Zero-point isotope shift between ²⁰⁵Tl¹⁴N and ²⁰⁵Tl¹⁵N

The ³Π state of ²⁰⁵Tl¹⁴N, not rotating and with electron spin ignored, is modelled in cm⁻¹ on the whole line by

H = −3.71682 d²/dx² + V, V = 13400y² + 1800y³ + 100y⁴ − 1600y⁵, y = 1 − e⁻ˣ < 1.

Here x = 1.7(r − 2.168) for a bond length r in Å, and the reduced mass 13.1076 u gives the kinetic coefficient K = 3.71682. V was fitted to CCSD(T)/def2-TZVPP energies from 1.91 to 2.64 Å (rms error 3 cm⁻¹ about its unrounded minimum) and made to keep a single well outside that range; the rounded numbers define H.

For ²⁰⁵Tl¹⁵N (reduced mass 13.9772 u) V is the same and K = 3.48557. With E(K) the lowest eigenvalue, bound Δ = E(3.71682) − E(3.48557), and the rms spread of r in ²⁰⁵Tl¹⁴N. All claims are about this model, not about experiment.

Bounds, including derived ones and any figure marked "at least", are rounded outwards (lower ones down, upper ones up). Percentages of Δ come from the printed bounds, and ⟨V⟩ is the printed upper bound less the kinetic energy.

Sturm's theorem gives V ≥ 12752(y + 0.00117)² − 0.35, a Morse curve, so at each K used below

E(K) ≥ 1.00117√(12752K) − K/4 − 0.35.

This is 216.68 for ²⁰⁵Tl¹⁴N and 209.85 for ²⁰⁵Tl¹⁵N. The state exp(−px − be⁻ˣ) has kinetic energy Kp/2. For ²⁰⁵Tl¹⁴N, p = 59.6 and b = 60 give 110.7612 and ⟨V⟩ ≈ 111.5962, so E ≤ 222.3574, with energy variance 9.631. For ²⁰⁵Tl¹⁵N, p = 61.6 and b = 62 give 107.3556 and ⟨V⟩ ≈ 107.9982, so E ≤ 215.3538, with energy variance 8.917. From V ≥ 12800(y + 0.003)² − 3, the next levels are at least 644.9 and 624.7. Temple's inequality subtracts 9.631/422.54 and 8.917/409.35, leaving the lower bounds 222.3345 and 215.3319.

Subtracting gives 1 ≤ Δ ≤ 13 with the Morse bound. But H is linear in K, so E(K) is concave, and the slope Δ/0.23125 lies between those of chords reaching a distance h further out on either side, to fictitious masses. Errors in E are then multiplied by 0.23125/h, while curvature costs more as h grows. With h = 2, the Morse formula gives E(5.71682) ≥ 268.53 and E(1.48557) ≥ 137.07, so

(268.53 − 222.3574)/2 ≤ Δ/0.23125 ≤ (215.3538 − 137.07)/2, or 5.3 ≤ Δ ≤ 9.1.

The table repeats this with three grades of bound on E, each also calculated at the fictitious masses. The last multiplies the trial state by a sextic in y (4 ms per mass), which gives [222.3501854, 222.3501859] and [215.3469910, 215.3469914] for the two real ones.

Δ from | Morse | Temple | Temple, 7 functions
subtraction | [1, 13] | [6.980, 7.026] | [7.0031940, 7.0031949]
h = 2 | [5.3, 9.1] | [6.1, 8.7] | [6.1, 8.7]
h = 0.5 | [3.8, 9.8] | [6.66, 7.41] | [6.67, 7.40]
h = 0.1 | [−7, 20] | [6.79, 7.22] | [6.84, 7.18]
h = 0.03 | [−38, 50] | [6.69, 7.30] | [6.87, 7.14]
h = 0.007 | [−181, 189] | [6.1, 7.9] | [6.88, 7.13]

With the Morse bound, chords at h = 2 narrow the width from 171% of Δ to 54%. With Temple's, subtraction (0.66% of Δ) beats the best chords (6.1%, at h = 0.1). With 7 functions, subtraction (1.3×10⁻⁵% of Δ) beats the best chords (3.6%, at h = 0.007). The table's best ends give 7.0031940 ≤ Δ ≤ 7.0031949 cm⁻¹. The harmonic rule √13400·(√3.71682 − √3.48557) = 7.05402 is too high by at least 0.050; less the Morse term 0.23125/4 it is 6.99621, too low by at least 0.0069.

The slope dE/dK is ⟨−d²/dx²⟩. Chords to K = 3.71682 ± 0.004, with 11 functions, put it between 29.7939 and 29.8102, so Heisenberg's inequality gives Var x ≥ 1/(4·29.8102). In the other direction, the sum rule Σₙ(Eₙ − E₀)|x₀ₙ|² = 3.71682 gives Var x ≤ 3.71682/(E₁ − E₀). From V ≥ 12900(y + 0.005)² − 7, E₂ ≥ 1070, and Lehmann's method with 10 functions proves E₁ − E₀ ≥ 440.216. Dividing by the scale 1.7 Å⁻¹, the rms spread of r in ²⁰⁵Tl¹⁴N lies in [5.386, 5.406] pm. A grid solution has 5.396 pm, with 0.65% of the sum rule beyond n = 1 (both uncertified). The harmonic value 5.3679 pm is too low by at least 0.018 pm.

Gaps and ratios use the printed bounds unless stated. Intermediate decimals and uncertified values are each rounded from full precision.